Temple's bound for H₈⁷⁺ as a piece of the simple cubic lattice

Nuclei 1–8, each of charge 1, are fixed at (0,0,1), (1,0,1), (1,1,0), (1,1,1), (2,1,0), (2,1,1), (2,2,1) and (3,2,1). An electron in ℝ³, at distances r₁, …, r₈ from them, has H = −½Δ − 1/r₁ − … − 1/r₈ in atomic units. We enclose its ground energy E from a trial function's mean ⟨H⟩ and variance σ².

Bounds are rounded outwards (lower ones down, upper ones up), and gaps come from the printed numbers. Each basis's ⟨H⟩ and Eckart's numerator are rounded up, and ρ and Eckart's denominator down.

The point group C₂ makes the sites within {1,8}, {2,7}, {3,5} and {4,6} equivalent. The distances, which the sums use unrounded, are
site | to 1 | to 2 | to 3 | to 4 | to 5 | to 6 | to 7 | to 8 | others' charge/distance, summed | ⟨H⟩ in its 1s orbital
1 | 0 | 1 | 1.73 | 1.41 | 2.45 | 2.24 | 2.83 | 3.61 | 3.77 | −3.82
2 | 1 | 0 | 1.41 | 1 | 1.73 | 1.41 | 2.24 | 2.83 | 4.79 | −4.48
3 | 1.73 | 1.41 | 0 | 1 | 1 | 1.41 | 1.73 | 2.45 | 4.98 | −4.62
4 | 1.41 | 1 | 1 | 0 | 1.41 | 1 | 1.41 | 2.24 | 5.57 | −4.94

The ground state has no node, so the group leaves it unchanged, and all trial functions below are invariant too. If ρ is at most the next level of that symmetry, then ⟨(H−E)(H−ρ)⟩ ≥ 0, so E ≥ ⟨H⟩ − σ²/(ρ − ⟨H⟩) once ⟨H⟩ < ρ. Birman–Schwinger with N Sturmian shells on each of the 8 sites and a bounded tail certifies these floors under the first three such levels:
N | lowest | second | third | time
2 | −6.98 | −5.94 | −5.66 | 30 ms
4 | −6.21 | −4.49 | −4.01 | 40 ms
6 | −6.16 | −4.38 | −3.82 | 0.2 s
8 | −6.16 | −4.36 | −3.79 | 0.9 s
9 | −6.150 | −4.357 | −3.783 | 2.9 s
So take ρ = −4.36.

As a first trial function u, add up
e^(−3rᵢ²) for i = 1,8;
5e^(−3rᵢ²) for i = 2,7;
6e^(−3rᵢ²) for i = 3,5;
2e^(−0.4rᵢ²) + 10e^(−3rᵢ²) for i = 4,6.
With T = −½Δ and V = T − H, normalized u has ⟨T⟩ = 1.40, ⟨V⟩ = 7.34, ‖Tu‖² = 6.44, 2⟨Tu,Vu⟩ = 26.73 and ⟨V²⟩ = 58.18. So ⟨H⟩ is in [−5.94, −5.93] and σ² = ‖Hu‖² − ⟨H⟩² ≈ 6.44 − 26.73 + 58.18 − 35.19, from unrounded integrals, is at most 2.71, which gives E ≥ −5.94 − 2.71/1.57 ≥ −7.67.

Now give each site Gaussians with exponents 0.08×2.5ʲ, j = 0–31 for s, 1–10 for p, 1–6 for d and 2–4 for f, and keep their combinations of that symmetry; the interval integrals take 48 s. Temple uses the Ritz vector, and Lehmann's bound is Temple's maximized over the basis, which grows in j or in angular momentum, whichever gives the smaller σ². The split is the percentage of σ² within 0.06 of a site, from 0.06 to 0.6, and beyond 0.6 (uncertified).
basis | size | ⟨H⟩ | σ² ≤ | split | Temple | Lehmann | its gap/(−E)
s, j≤3 | 16 | −6.050 | 1.73 | 32/51/17 | −7.08 | −6.99 | 15%
s, j≤6 | 28 | −6.091 | 0.899 | 54/27/19 | −6.62 | −6.55 | 7.5%
s, j≤10 | 44 | −6.092 | 0.437 | 24/39/37 | −6.35 | −6.30 | 3.4%
sp, j≤10 | 164 | −6.1449 | 0.113 | 87/7/6 | −6.209 | −6.206 | 0.99%
sp, j≤15 | 184 | −6.1449 | 0.0239 | 44/28/28 | −6.159 | −6.157 | 0.20%
spd, j≤15 | 304 | −6.14598 | 0.0105 | 98/1/1 | −6.1519 | −6.1518 | 0.095%
spd, j≤20 | 324 | −6.145987 | 0.00124 | 84/9/7 | −6.14669 | −6.14666 | 0.011%
spd, j≤25 | 344 | −6.145987 | 0.000313 | 37/37/26 | −6.14617 | −6.14614 | 0.0025%
spdf, j≤25 | 428 | −6.1459917 | 0.000155 | 71/21/8 | −6.146079 | −6.146075 | 0.0014%
spdf, j≤31 | 452 | −6.1459917 | 5.60×10⁻⁵ | 21/58/21 | −6.146024 | −6.146020 | 0.00046%
In the last row Temple's bound is 5.60×10⁻⁵/1.79 ≈ 3.1×10⁻⁵ under ⟨H⟩, and beats the Sturmian floor −6.150.

Raising the top exponent from 74506 to 7.3×10⁶ divides σ² by 8.5 and lifts Temple's bound by 0.0052, while the unrounded ⟨H⟩ moves by 5×10⁻⁹. A missing cusp costs variance in proportion to (charge × ψ)² at the site. The best ψ has |ψ| = 0.11 at {1,8}, |ψ| = 0.34 at {2,7}, |ψ| = 0.46 at {3,5} and |ψ| = 0.67 at {4,6}, which, counting every site, predicts shares of 1%, 15%, 27% and 57% (rounded to total 100%); within 0.06 of the sites, the row spd, j≤15 has 2%, 14%, 27% and 57%.

Leaving out some of the 452 functions moves the two unrounded bounds as follows:
left out | ⟨H⟩ rises by | Lehmann falls by
j>10 | 4.9×10⁻⁶ | 0.054
exponents up to 0.2 | 3.0×10⁻⁸ | 2.6×10⁻⁷
p | 0.00066 | 0.011
d | 0.00051 | 0.0027
f | 4.8×10⁻⁶ | 6.5×10⁻⁵
those on {1,8} | 0.00049 | 0.0025
those on {2,7} | 0.0037 | 0.013
those on {3,5} | 0.0079 | 0.0089
those on {4,6} | 0.016 | 0.076

With ρ = −5.94 from N = 2, Temple's last gap would be 0.00027 in place of 3.1×10⁻⁵. Ignoring symmetry, ρ couldn't exceed the first excited level, about −4.87 (uncertified), which would widen the gap at least 1.3-fold. Lehmann's method with two levels under ρ = −3.79 gives E ≥ −6.146013. Its floor for the second level of this symmetry, with the second Ritz value, puts that level in [−4.35056, −4.35043], which is [1.79543, 1.79559] above E. By Eckart's inequality, at most (⟨H⟩ − E)/(ρ − E) ≤ 2.2×10⁻⁵/1.78 ≤ 1.3×10⁻⁵ of the last Ritz vector's squared norm lies outside the true state. Altogether −6.146013 ≤ E ≤ −6.1459917.